Weighted clusters for the spin-1/2 J–Q model on the honeycomb lattice with centred hexagons, J = (0.5, 1), Q = 0.5

Spins 1/2 sit on the infinite honeycomb lattice with centred hexagons. Its 2D cell has three sites (A1, A2, B), and A2(0,1) is A2 shifted by (0,1) cells. Each cell's nine bonds form two symmetry classes:
class 1, J₁ = 0.5: A1–A2, A1–A2(0,1), A1–A2(−1,1) (making a connected net)
class 2, J₂ = 1: A1–B, A1–B(−1,0), A1–B(−1,1), A2–B, A2–B(−1,0), A2–B(0,−1) (spokes, making a connected net)
H = Σ J Sᵢ·Sⱼ − Q Σ R counts each bond once, with Q = 0.5 and ħ = 1. Each cell has a term R on the rings A1–B(−1,0)–A2(−1,1)–B(−1,1), A1–B(−1,0)–A2–B and A1–B(−1,1)–A2(0,1)–B. On a ring 1–2–3–4, R = Π₁₂Π₃₄ + Π₁₄Π₂₃, with the singlet projector Πᵢⱼ = 1/4 − Sᵢ·Sⱼ. Bound the ground-state energy per site, e.

Bounds are rounded outwards (lower ones down, upper ones up). Gaps and percentages come from the printed numbers.

Let c₁, c₂ be the means of ⟨S·S⟩ over each class and r that of ⟨R⟩ over the rings. Then e = 0.5 c₁ + 2c₂ − 0.5 r. One bond has S·S = −3/4, 1/4 at total spin 0, 1, with levels −0.375, 0.125 in class 1; −0.75, 0.25 in class 2. R lies between 0 and 3/2. Term by term, e ≥ −0.375 − 3 × 0.75 = −2.6250.

Any state bounds e from above. These repeat a unit along the given cell vectors, perhaps with commuting or disjoint gates on top, so that interval arithmetic can evaluate them on the infinite lattice.
optimized unit | repeated by | e ≤
three unentangled spins | (1,0) (0,1) | −0.625 + 10⁻⁶
one 15-site cluster | (2,−3) (1,1) | −0.8081
one 15-site cluster joined by three 4-site and one 3-site gate | (2,−3) (1,1) | −0.8616

For Anderson's cluster bound, spread one cell's total couplings, 1.5 for c₁, 6 for c₂ and −1.5 for r, over the matching terms in a cluster, to make an operator W. Averaged over its symmetry copies, ⟨W⟩ = 3e in the ground state, so e ≥ λ/3 for its lowest eigenvalue λ. The weights can be tuned, and other terms added with weights that cancel over equivalent places, since neither changes that average. These are six of 46 clusters tried with tuned weights, each the best trade-off of bound and simplicity in its size range, except V, picked as a weaker contrast:
I, a triangle with three of its nine neighbours: A1, A2, B, B(−1,0), A1(1,0), A2(1,0)
II, a triangle with five of its nine neighbours: A1, A2, B, B(−1,0), A2(0,1), A1(1,−1), A1(1,0), A2(1,0)
III, a triangle with seven of its nine neighbours and one further site: A1, A2, B, B(−1,0), A1(1,0), A2(1,0), B(1,0), A2(0,1), A1(1,−1), B(0,−1), B(−1,1)
IV, B with its six neighbours and six further sites: B, A1, A2, A1(1,0), A2(1,0), A2(0,1), A1(1,−1), B(1,0), B(−1,0), B(0,1), B(0,−1), B(1,−1), B(−1,1)
V, A1 with its six neighbours and six further sites: A1, A2, A2(0,1), A2(−1,1), B, B(−1,0), B(−1,1), A1(1,0), A1(−1,0), A1(0,1), A1(0,−1), A1(1,−1), A1(−1,1)
VI, a triangle with seven of its nine neighbours and five further sites: A1, A2, B, B(−1,0), A1(1,0), A2(1,0), B(1,0), A2(0,1), A1(1,−1), B(0,−1), B(−1,1), A1(0,1), A2(1,−1), B(0,1), B(1,−1)

The table has certified lower bounds on e, with the number of free weights in brackets. The gap is from a row's best bound to the best trial state's energy, relative to 0.7991, that state's depth below the infinite-temperature energy −0.0625.
cluster | sites | bonds by class | equal weights | tuned weights | added pair terms | added four-site terms | gap | seconds
I | 6 | 2+6 | −1.5417 | −1.0801 (3) | none free | −1.0729 (6) | 26% | <0.1
II | 8 | 6+8 | −1.3664 | −0.9304 (6) | −0.9223 (9) | −0.9053 (52) | 5.5% | 0.2
III | 11 | 6+14 | −1.1929 | −0.9043 (11) | −0.9038 (24) | not run | 5.3% | 1
IV | 13 | 6+18 | −1.1107 | −0.9012 (1) | −0.9011 (2) | −0.9006 (10) | 4.9% | 2
V | 13 | 9+15 | −1.0326 | −0.9749 (3) | −0.9603 (7) | −0.9423 (67) | 10% | 18
VI | 15 | 8+22 | −1.1304 | −0.8994 (9) | −0.8943 (23) | not run | 4.1% | 25
On VI, tuned weights close 86% of the gap from −1.1304 and added pair terms 1.9%. The 11 sites of III beat the 13 of V by 0.0385.

Number the sites of IV from 1 to 13. Each row's terms share its weight evenly.
for | terms | equal weight | mean in a ground state of that W | tuned weight
c₁ | 2–3, 2–6, 3–7, 4–5, 4–6, 5–7 | 1.5 | 0.174 | 1.5
c₂ | 1–2, 1–3, 1–4, 1–5, 1–6, 1–7 | 2 | −0.279 | 7.8
c₂ | 2–9, 2–13, 3–9, 3–11, 4–8, 4–10, 5–8, 5–12, 6–10, 6–13, 7–11, 7–12 | 4 | −0.428 | −1.8
r | 2–9–3–1, 2–13–6–1, 4–1–5–8, 4–1–6–10, 7–1–5–12, 7–11–3–1 | −1.5 | 0.881 | −1.5
Equal weights let c₂ be −0.428 on 2–9 but −0.279 on the equivalent 1–2. Tuning gives these two terms the weights −0.15 and 1.3, and both means become −0.330 in a mixture of the tuned W's lowest states. For total Sᶻ = 1/2, 3/2, 5/2, 7/2, 9/2, W's lowest levels are −2.7036, −2.7023, −2.6992, −2.6916, −2.6755, and no other sector goes below the least of them. With these rounded weights, interval Cholesky factorization proves W ≥ −2.7037, so e ≥ −0.9013. The table's −0.9012 comes from a separate certificate, with the weights tuned to seven decimals.

The best lower bound is the table's entry for VI with added pair terms, whose certificate isn't printed. So −0.8943 ≤ e ≤ −0.8616, which is 0.2366 to 0.2693 below the unentangled state's −0.625. Diagonalizing 18 sites with periods (2,−2) (1,2) gives an uncertified −0.8857.
uncertified mean | optimum of cluster VI | best trial state | difference × coefficient in e
c₁ | 0.2251 | 0.2248 | −0.0002
c₂ | −0.3215 | −0.3123 | 0.0184
r | 0.7274 | 0.6988 | 0.0143
The last column adds up to 0.0325, which differs from cluster VI's gap of 0.0327 owing to rounding.

Retuning cluster IV, without added terms, at other values of Q gives these bounds, beside its uncertified means:
Q | e ≥ | c₁ | c₂ | r
−0.1 | −0.4774 | −0.01 | −0.27 | 0.60
0.1 | −0.6122 | 0.25 | −0.33 | 0.71
0.3 | −0.7558 | 0.25 | −0.33 | 0.72
0.7 | −1.0477 | 0.25 | −0.33 | 0.73
0.9 | −1.1950 | 0.24 | −0.33 | 0.74
1.3 | −1.4910 | 0.24 | −0.32 | 0.74
Used as a trial state at another Q, the original ground state has energy e + (−r)(Q − 0.5), which can't be below that row's bound. Since e ≤ −0.8616, Q = 1.3 gives r ≤ (−1.4910 + 0.8616)/(−0.8) ≤ 0.787 and Q = −0.1 gives r ≥ (−0.4774 + 0.8616)/0.6 ≥ 0.640.